Bose–Hubbard model on the diamond chain at filling 1

Each site of the infinite diamond chain (each hub A is linked to the next through two B sites, which share a rung) holds any number of bosons, n = b†b. An A site (1/3 of all) has 4 side bonds, and a B site has 2 side bonds and 1 rung bond.
H = −Σ_side K_ij − ½ Σ_rung K_ij + Σ u_i, with K_ij = b_i†b_j + h.c. and u = 6n(n − 1).
Bound e, the lowest energy per site at mean density ⟨n⟩ = 1.

Bounds and percentage ranges are rounded outwards (lower ends down, upper ends up). Gaps and other percentages come from the printed numbers.

Anderson's bound writes H as a sum of overlapping cluster Hamiltonians h, each at least its lowest level. A chemical potential handles the density: replacing u by v = u − 6n shifts e by −6. Each h conserves N = Σ n, so small N can be diagonalized (levels at or near the minimum are rounded down, to certified floors). For the tail of large N, h is bounded by a sum of one-site floors, since ±K_ij ≤ n_i + n_j.
A side bond, from A to B, has h = −K₁₂ + ¼v₁ + 0.4v₂. On |0, 2⟩, |1, 1⟩, |2, 0⟩ it is [0, −√2, 0; −√2, −3.9, −√2; 0, −√2, 0]. For N = 0…3 the lowest levels are 0, −3.047, −4.7433, −4.31. For whole n the floor is 1.5n² − 4n ≥ 2n − 6 on A and 2.4n² − 5.8n ≥ 2n − 6 on B, so h ≥ 2N − 12, which is at least −4 from N = 4 on.
A rung bond has h = −½K₁₂ + 0.2(v₁ + v₂). On |1, 1⟩, |2, 0⟩ (symmetrized) it is [−2.4, −1; −1, 0]. For N = 0…2 the lowest levels are 0, −1.7, −2.7621. For whole n the floor is 1.2n² − 2.9n ≥ 0.7n − 2.4 on each end, so h ≥ 0.7N − 4.8, which is at least −2.7 from N = 3 on.
So e ≥ 6 + 4/3 × (−4.7433) + 1/3 × (−2.7621) ≥ −1.246.

For the star of bonds around an A site, let h be 0.83u − 3.18n at the centre, plus the mean of 0.78u − 1.12n − 2.6K over its 4 side neighbours. For N = 0…7 the lowest levels are 0, −3.677, −4.626, −5.263, −5.6123, −5.608, −4.591, −3.079. For whole n the floor is 4.98n² − 10.76n ≥ 1.41n − 7.19 on the centre and 1.17n² − 2.1n ≥ 1.41n − 2.34 on each of 4 tips, so h ≥ 1.41N − 16.55, which is at least −5.27 from N = 8 on.
For the star of bonds around a B site, let h be 0.55u − 2.76n at the centre, plus the mean of 0.085u − 0.2n − 0.7K over its 2 side neighbours, plus 0.06u − 0.26n − 0.25K for its rung neighbour. For N = 0…8 the lowest levels are 0, −2.872, −3.257, −3.525, −3.6603, −3.535, −3.243, −2.791, −2.141. For whole n the floor is 3.3n² − 7.01n ≥ 0.9n − 4.61 on the centre, 0.255n² − 0.705n ≥ 0.9n − 2.52 on each of 2 tips and 0.36n² − 0.87n ≥ 0.9n − 2.1 on one tip, so h ≥ 0.9N − 11.75, which is at least −3.65 from N = 9 on.
The stars add up to H with u replaced by u − 3.58n, so e ≥ 3.58 + 1/3 × (−5.6123) + 2/3 × (−3.6603) ≥ −0.731.

Trial states bound e from above. The best Gutzwiller product of one-site states that was found has probabilities P(0), P(1), … ≈ 0.108, 0.773, 0.116, 0.003, <0.001, … with |⟨b⟩| = 0.74 on A, and 0.083, 0.841, 0.075, 0.001, <0.001, … with |⟨b⟩| = 0.63 on B. From its unrounded amplitudes, on-site energy 1.1153 and hopping −1.389 give e ≤ −0.273. Products of clusters of 2 sites, holding 1/4 of the side bonds and 1/2 of the rung bonds, give −0.318. A pair gas starts from n = 1 everywhere, with energy 0. Exciting a bond to (|2, 0⟩ + |0, 2⟩)/√2 costs Δ = 12, with matrix element τ = 2 and 1 on side and rung bonds. Let ψ be the square root of a distribution that excites disjoint bonds with weight y² each, y = 0.15 and 0.076. As ψ ≥ 0 and no off-diagonal element of H is positive, other hops can be dropped, and a bond that is excited with probability w adds at most w(Δ − 2τ/y). The monomer–dimer recursion gives w ≥ 0.02014 and 0.005284. With 4/3 and 1/3 bonds per site that adds at most −0.419, so e ≤ −0.419. Matrix-product states of bond dimension 2, 4, 8 and 12 give −0.437, −0.569, −0.591 and −0.592.

In the table, a cluster's bonds first have equal weights within a class, each with its share of its ends. Then each u, n and bond gets its own weight. The chemical potential is optimized for every entry. Sectors up to the listed N (lower for a row's smaller clusters) are certified one by one, on symmetric states, which hold the lowest level by Perron–Frobenius. A double star is a bond and every bond that touches it. A star's rim is the bonds among its tips. 'With all neighbours' adds every adjacent site, and all bonds among them. A ball of radius 2 has the sites within two steps of one, and their bonds. An asterisk means that the tail's floor is reached, so a higher N could do better. Gaps from the reweighted bounds to −0.592 are relative to T = 1.33, the size of the hopping energy in the matrix-product state.
clusters | sites | N ≤ | states in the largest sector | e ≥ (equal) | e ≥ (reweighted) | gap | seconds
bonds | 2, 2 | 24 | 25 | −1.246 | −1.243 | 49% | 0.2
triangles | 3 | 7 | 20 | −0.966 | −0.966 | 28% | 0.05
two triangles on one bond | 4 | 8 | 55 | −0.780 | −0.780 | 14% | 0.07
stars | 5, 4 | 10 | 95 | −0.771 | −0.730 | 10% | 0.4
stars with their rims | 5, 4 | 10 | 174 | −0.768 | −0.730 | 10% | 0.3
double stars | 6, 4 | 15 | 8832 | −0.743 | −0.663* | 5.3% | 5
triangles with all neighbours | 6 | 12 | 2100 | −0.708 | −0.659 | 5.0% | 0.6
bonds with all neighbours | 6, 4 | 12 | 2100 | −0.738 | −0.660 | 5.1% | 0.7
balls of radius 2 | 7, 8 | 19 | 62701 | −0.679 | −0.628 | 2.7% | 37

Once averaged over the lattice's symmetries, a state has the same ⟨n⟩, ⟨u⟩ and ⟨K⟩ throughout each class, and reweighting exploits that. The optimum of the equally weighted balls of radius 2 has these uncertified averages:
part | averages | its best share of the class's u or K
α: 1 A site of degree 4 | ⟨n⟩ = 1.01, ⟨u⟩ = 1.08 | 0.06
β: 4 B sites of degree 3 | ⟨n⟩ = 0.99, ⟨u⟩ = 0.71 | 0.08
γ: 2 A sites of degree 2 | ⟨n⟩ = 1.01, ⟨u⟩ = 0.91 | <0.01
4 side bonds α–β | ⟨K⟩ = 0.94 | 0.05
2 rung bonds β–β | ⟨K⟩ = 0.85 | 0.08
4 side bonds β–γ | ⟨K⟩ = 1.09 | 0.02
δ: 2 B sites of degree 3 | ⟨n⟩ = 0.99, ⟨u⟩ = 0.65 | 0.80
ε: 2 A sites of degree 4 | ⟨n⟩ = 1.02, ⟨u⟩ = 1.18 | 0.94
ζ: 4 B sites of degree 2 | ⟨n⟩ = 1.00, ⟨u⟩ = 0.59 | 0.12
4 side bonds δ–ε | ⟨K⟩ = 0.94 | 0.65
1 rung bond δ–δ | ⟨K⟩ = 0.81 | 0.92
4 side bonds ε–ζ | ⟨K⟩ = 1.05 | 0.28
2 rung bonds ζ–ζ | ⟨K⟩ = 0.90 | <0.01
After reweighting, ⟨u⟩ = 1.04 to 1.10 on A sites, ⟨u⟩ = 0.68 on B sites, ⟨K⟩ = 0.98 on side bonds and ⟨K⟩ = 0.84 to 0.93 on rung bonds. Leaving the weights of n, of u or of the bonds unoptimized gives −0.658, −0.673 or −0.670. With all weights free, also making equivalent sites agree on every P(n) up to n = 4 adds nothing visible. Thus −0.628 ≤ e ≤ −0.592, and the Gutzwiller bound is too high by 23% to 27% of T.

With the hopping scaled by s, using reweighted triangles with all neighbours:
s | e ≥ | Gutzwiller e ≤ | its largest |⟨b⟩|
1/4 | −0.032 (limited by the tail) | 0.000 | 0
1/2 | −0.137 | 0.000 | 0
3/4 | −0.339 | −0.022 | 0.47
5/4 | −1.091 | −0.682 | 0.84
3/2 | −1.607 | −1.179 | 0.89
2 | −2.791 | −2.323 | 0.95
As e is concave in s, the true hopping energy at s = 1 is at least (−1.091 + 0.592)/0.25 = −1.996 and at most (−0.592 + 0.339)/0.25 = −1.012.